Ising model on the ruby lattice, with J₁, J₂, J₄ and h

The infinite ruby lattice has sites (−1,−1), (2,−1), (1,1), (3,1), (−1,2), (1,3), repeated with periods (5,0) and (0,5), with metric R² = x² + xy + y². Each site has a spin σ = ±1, and H = Σ J σᵢσⱼ − Σ h σᵢ, counting each pair once, with couplings labelled by symmetry class.

class | R² | example | pairs per site
1 | 3 | (2,−1) to (1,1) | 1
2 | 4 | (1,1) to (3,1) | 1
4 | 9 | (−2,1) to (1,1) | 1

Bound the ground-state energy per site, E₀, for (J₁, J₂, J₄, h) = (2, 1, −1, 5), (−4, 1, 1, 1), (5, −2, 4, 7), (8, −4, 3, 16), (5, −3, 3, 1) and (−20, −13, 18, 10).

With spatial averages M = ⟨σ⟩ and C = ⟨σᵢσⱼ⟩, the energy per site is E = J₁C₁ + J₂C₂ + J₄C₄ − hM. An inequality that holds in every state of a small cluster can be averaged over all the cluster's symmetry images. That makes it a linear constraint on these moments in any configuration, periodic or not. Below, a, b, c, … are the values on a cluster's sites, in order, and brackets give the classes of their pairs. Each step adds a constraint that the last optimum violates, and minimizes E again. The steps were picked from a wider search, with the final certificate known.

For (2, 1, −1, 5), E = −5M + 2C₁ + C₂ − C₄. Term by term, E ≥ −9 at the moments (M, C₁, C₂, C₄) = (1, −1, −1, 1).
On the pair a (2,−1), b (1,1) [in class 1], L₁ = ⟨(1−a)(1−b)⟩ = 1 − 2M + C₁ ≥ 0. It was −2 at the last optimum; now linear programming gives E ≥ −5 at (1, 1, −1, 1).
On (1,1), (3,1) [in class 2], L₂ = ⟨(1−a)(1−b)⟩ = 1 − 2M + C₂ ≥ 0. It was −2; now E ≥ −4 at (0, −1, −1, 1).
On the equilateral triangle a (1,1), b (3,1), c (1,3) [all pairs in class 2], ⟨(a+b+c)²⟩ = 3 + 6C₂ ≥ 1, as the sum is odd, so L₃ = 1 + 3C₂ ≥ 0. It was −2; now E ≥ −11/3 at (1/3, −1/3, −1/3, 1).
The certificate is E + 11/3 = 2L₁ + (1/2)L₂ + (1/6)L₃ + (1 − C₄), in which no term is negative. From above, a search of periodic cells suggests σ = −1 only where 4x − y ≡ 1, 2, 13, 14 mod 15 (18-site cell). Per cell 12 of 18, 12 of 18 and 0 of 18 pairs are antiparallel, which matches the optimum, so E₀ = −11/3.
Relative to the ordering energy (a uniformly random configuration’s energy minus this one’s), 11/3, the gap went 145%, 36%, 9.1%, 0, and dropping one constraint reopens it to 91% (L₁), 18% (L₂) or 9.1% (L₃). For general couplings the multipliers are J₁ on L₁, (h − 2J₁)/2 on L₂, (2J₁ + 2J₂ − h)/6 on L₃ and −J₄ on (1 − C₄). Varying h alone, the proof holds for 4 ≤ h ≤ 6. Below 4 the structure is beaten by σ = −1 only where y ≡ 1, 4, 7, 8 mod 10 (12-site cell), with moments (0, −1, −1/3, 1). Above 6 it is beaten by σ = +1 everywhere, with moments (1, 1, 1, 1).

For (−4, 1, 1, 1), E = −M − 4C₁ + C₂ + C₄. With L₁ to L₃, E ≥ −17/3 at (1/3, 1, −1/3, −1).
On (−2,1), (1,1), (−1,2) [ac, bc in class 1; ab in 4], (a+b−c)² ≥ 1 gives L₄ = 1 − 2C₁ + C₄ ≥ 0. It was −2; now E ≥ −11/3 at (1/3, 1, −1/3, 1).
The certificate is E + 11/3 = (1/2)L₂ + (1/6)L₃ + L₄ + 2(1 − C₁). Take σ = −1 only where x − y ≡ 0 mod 3 (18-site cell). Per cell 0 of 18, 12 of 18 and 0 of 18 pairs are antiparallel, which matches the optimum, so E₀ = −11/3.
Relative to the ordering energy, 11/3, the gap went 55%, 0, and dropping one constraint reopens it to 18% (L₂), 9.1% (L₃) or 55% (L₄). For general couplings the multipliers are h/2 on L₂, (2J₂ − h)/6 on L₃, J₄ on L₄ and −J₁ − 2J₄ on (1 − C₁). Varying h alone, the proof holds for 0 ≤ h ≤ 2. Above 2 the structure is beaten by σ = +1 everywhere, with moments (1, 1, 1, 1).

For (5, −2, 4, 7), E = −7M + 5C₁ − 2C₂ + 4C₄. With L₁ to L₄, E ≥ −11 at (0, −1, 1, −1).
On the sites of L₄, (a+b+c)² ≥ 1 gives L₅ = 1 + 2C₁ + C₄ ≥ 0. It was −2; now E ≥ −19/2 at (1/2, 0, 1, −1).
On (−2,1), (1,1) [in class 4], L₆ = ⟨(1−a)(1−b)⟩ = 1 − 2M + C₄ ≥ 0. It was −1; now E ≥ −22/3 at (1/3, −1/3, 1, −1/3).
On a (2,−1), b (4,−1), c (1,1), d (3,1), e (−1,2), f (4,2), g (2,4), add these lines, whose means follow the arrows:
  −(a + c + e + f) → −4M
  ac + ce + df → 3C₁
  −(cd + fg) − 2ab → −4C₂
  2bf + ae → 3C₄
  eg − af → 0, in a further class 7, with R² = 19
Over 2⁷ states the least sum is −6, so L₇ = 6 − 4M + 3C₁ − 4C₂ + 3C₄ ≥ 0. It was −4/3; now E ≥ −20/3 at (1/3, −1/3, 2/3, −1/3).
The certificate is E + 20/3 = (7/6)L₁ + (7/6)L₅ + (4/3)L₆ + (1/2)L₇. Take σ = −1 only at (−1,−3), (−3,−1), (−1,−1), (1,1), (3,1), (1,3), (4,4), (6,6), with periods (10,0), (0,10) (24-site cell). Per cell 16 of 24, 4 of 24 and 16 of 24 pairs are antiparallel, which matches the optimum, so E₀ = −20/3.
Relative to the ordering energy, 20/3, the gap went 65%, 43%, 10%, 0, and dropping one constraint reopens it to 23% (L₁), 35% (L₅), 20% (L₆) or 10% (L₇). The simpler choice of σ = −1 only where y ≡ 1, 3, 7, 9 mod 15 (18-site cell) has moments (1/3, −1/3, 1, 1/9), so the certificate's nonzero terms are L₅ = 4/9 and L₆ = 4/9, and it lies (7/6)·(4/9) + (4/3)·(4/9) = 10/9 above the lower bound.

For (8, −4, 3, 16), E = −16M + 8C₁ − 4C₂ + 3C₄. With L₁ to L₇, E ≥ −12 at (1/2, 0, 1, 0).
The certificate is E + 12 = (23/4)L₁ + (3/4)L₆ + (3/4)L₇ + (1 − C₂). Take σ = −1 only at (−1,−3), (−3,−1), (−1,−1), (1,1), (3,1), (1,3), with periods (10,0), (0,10) (24-site cell). Per cell 12 of 24, 0 of 24 and 12 of 24 pairs are antiparallel, which matches the optimum, so E₀ = −12.
Relative to the ordering energy, 12, dropping one constraint reopens the gap to 75% (L₁), 3.6% (L₆) or 8.3% (L₇). As C₄ = −(3/4)L₁ + (1/4)L₆ + (1/4)L₇ − (1 − C₂), any configuration within ε of E₀ has −ε ≤ C₄ ≤ (1/3)ε.

For (5, −3, 3, 1), E = −M + 5C₁ − 3C₂ + 3C₄. With L₁ to L₇, E ≥ −23/4 at (−1/4, 0, 1, −1).
On (1,−2), (−2,1), (1,1) [all pairs in class 4], (a+b+c)² ≥ 1 gives L₈ = 1 + 3C₄ ≥ 0. It was −2; now E ≥ −17/3 at (0, −1/3, 1, −1/3).
The certificate is E + 17/3 = (17/8)L₅ + (1/4)L₇ + (1/24)L₈ + 2(1 − C₂). Take σ = −1 only where y ≡ 0 mod 2 (12-site cell). Per cell 8 of 12, 0 of 12 and 8 of 12 pairs are antiparallel, which matches the optimum, so E₀ = −17/3.
Relative to the ordering energy, 17/3, the gap went 1.5%, 0, and dropping one constraint reopens it to 50% (L₅), 5.9% (L₇) or 1.5% (L₈). As M = (3/8)L₅ − (1/4)L₇ + (1/8)L₈ + (1 − C₂), any configuration within ε of E₀ has −ε ≤ M ≤ 3ε.

For (−20, −13, 18, 10), E = −10M − 20C₁ − 13C₂ + 18C₄. With L₁ to L₈, E ≥ −29 at (1/3, 1/3, 1, −1/3).
On a (2,−1), b (4,−1), c (3,1), d (6,1), e (−1,2), f (4,2), g (1,3), k (6,3), l (−1,4), m (2,4), o (1,6), p (3,6), add:
  −(b + d + l + o) → −4M
  −(bc + cf + df + gl + gm + mo) → −6C₁
  −(ab + cg + dk + el + fm + op) → −6C₂
  ae + bf + cd + go + kp + lm → 6C₄
Over 2¹² states the least sum is −10, so L₉ = 5 − 2M − 3C₁ − 3C₂ + 3C₄ ≥ 0. It was −2/3; now E ≥ −235/9 at (1/3, 1/3, 7/9, −1/3).
On a cluster of 12 sites, optimized weights (not listed), checked on all 2¹² states, give L₁₀ = 40 − 36M − 20C₁ − 15C₂ + 31C₄ ≥ 0. It was −2/3; now E ≥ −339/13 at (4/13, 1/3, 31/39, −1/3).
The certificate is E + 339/13 = (263/78)L₄ + (7/26)L₈ + (53/13)L₉ + (2/39)L₁₀. Take σ = −1 only where y ≡ 1, 2, 3, 4 mod 10 (12-site cell). Per cell 4 of 12, 0 of 12 and 8 of 12 pairs are antiparallel, and the moments are (0, 1/3, 1, −1/3), so −339/13 ≤ E₀ ≤ −77/3. The gap, (2/39)·8 = 16/39, comes from L₁₀ = 8. The search did not close it.
Relative to the ordering energy, 77/3, the gap went 13%, 1.7%, 1.6%, and dropping one constraint widens it to 19% (L₄), 3.7% (L₈), 8.7% (L₉) or 1.7% (L₁₀). The simpler choice of σ = +1 everywhere has moments (1, 1, 1, 1), so the certificate's nonzero term is L₈ = 4, and it lies (7/26)·4 = 14/13 above the lower bound.

The searches whose results were kept took 1 s.